Casimir bounds for spins 1 and 2 on a centred tetrahedron

Sites 1, 2, 3, 4 have spin s = 1; site 5 has spin s = 2. H = Σ J Sᵢ·Sⱼ over 10 bonds:
J = 1 on 1–2, 1–3, 1–4, 2–3, 2–4, 3–4
J = −1 on 1–5, 2–5, 3–5, 4–5
Bound E₀, the lowest of its 405 energies, by splitting H into solvable pieces.

Bounds are rounded outwards (lower ones down, upper ones up). Gaps come from the printed bounds.

If H is a sum of pieces, E₀ is at least the sum of their lowest eigenvalues. S(A) sums the spins on the sites A, so S(A)² = Σ s(s+1) + 2Σ Sᵢ·Sⱼ. Two such spins of sizes a and b, coupled to c (written a ⊗ b → c), have S(A)·S(B) = [c(c+1) − a(a+1) − b(b+1)]/2. Images are under the 24 symmetries generated by (3 4), (1 2) and (2 3).

Minimizing each bond, E₀ ≥ −6×1×(1 + 1) − 4×1×2 = −20. That would need S₁·S(2,3,4) = −3×2 = −6, below its minimum −4.

A star is a site with some of its neighbours. A linear program shares the couplings among stars:
  0.5 S₁·S(2,3,4) ≥ −0.5×1×(3 + 1) = −2; likewise S₂·S(1,3,4), S₃·S(1,2,4) and S₄·S(1,2,3)
  −S₁·S₅ ≥ −1×2 = −2; likewise S₂·S₅, S₃·S₅ and S₄·S₅
Pairs in several pieces get their full J: 2×0.5 = 1 on 1–2 (and pairs equivalent by symmetry). So E₀ ≥ −4×2 − 4×2 = −16. No weights do better: ⟨Sᵢ·Sⱼ⟩ = −4/3 on 1–2, 1–3, 1–4, 2–3, 2–4, 3–4; 2 on 1–5, 2–5, 3–5, 4–5 obeys all such inequalities at this energy. But it makes S(1,2,3,4)² = 8 + 2×(−6×4/3) = −8, below its minimum 0.

Adding cliques:
  0.5 S(1,2,3,4)² ≥ 0
  −S₁·S₅ ≥ −1×2 = −2; likewise S₂·S₅, S₃·S₅ and S₄·S₅
Subtract the squares' s(s+1) terms, 2×2 = 4. So E₀ ≥ −4×2 − 4 = −12. Bicliques such as S(1,2)·S(3,4,5) gain nothing.

S(A)², S(B)² and S(A)·S(B) commute, so mixed pieces are solvable too, bonded or not:
  −S₅·S(1,2,3,4) + 0.5 S(1,2,3,4)² is least at 2 ⊗ 2 → 4: −4 + 0.5×6 = −1
Subtract the squares' s(s+1) terms, 2×2 = 4. So E₀ ≥ −1 − 4 = −5.

Any state's mean energy bounds E₀ from above. A collinear state with 2 down frustrates 1–3, 1–4, 2–5, 3–4 and gives −3×2 − 3×1 + 3×1 + 2 = −4. In a coupled state Sᵢ acts as gᵢS(A) (projection theorem), with g = 1 at first. Joining A to B adds the energy K times the product S(A)·S(B), where K = Σ J gᵢgⱼ over the bonds between them:
  Align S(3,4,5) to 4: g = 1/4 for s = 1 and 1/2 for s = 2, inner bonds 1×1 − 2×1×2 = −3.
  S₁ with S₂, 1 ⊗ 1 → 0: product (0 − 2 − 2)/2 = −2, K = 1, energy −2.
So E₀ ≤ −3 − 2 = −5, with S = 4 carried by S(3,4,5).

method | certified E₀ | relative gap to −5.0000
10 bonds | ≥ −20.0000 | 300%
+ 55 stars | ≥ −16.0000 | 220%
+ 16 cliques | ≥ −12.0000 | 140%
+ 25 bicliques | ≥ −12.0000 | 140%
1 piece as above | ≥ −5.0000 | 0
SDP, ⟨O†O⟩ ≥ 0 for O linear in the spins (2 moments, <0.1 s) | ≥ −7.0001 | 40%
SDP, O quadratic (9 moments, <0.1 s) | ≥ −5.1251 | 2.5%
collinear | ≤ −4.0000 | 20%
coupled | ≤ −5.0000 | 0

The bounds meet: E₀ = −5 exactly, and the coupled state minimizes every piece of the last split at once.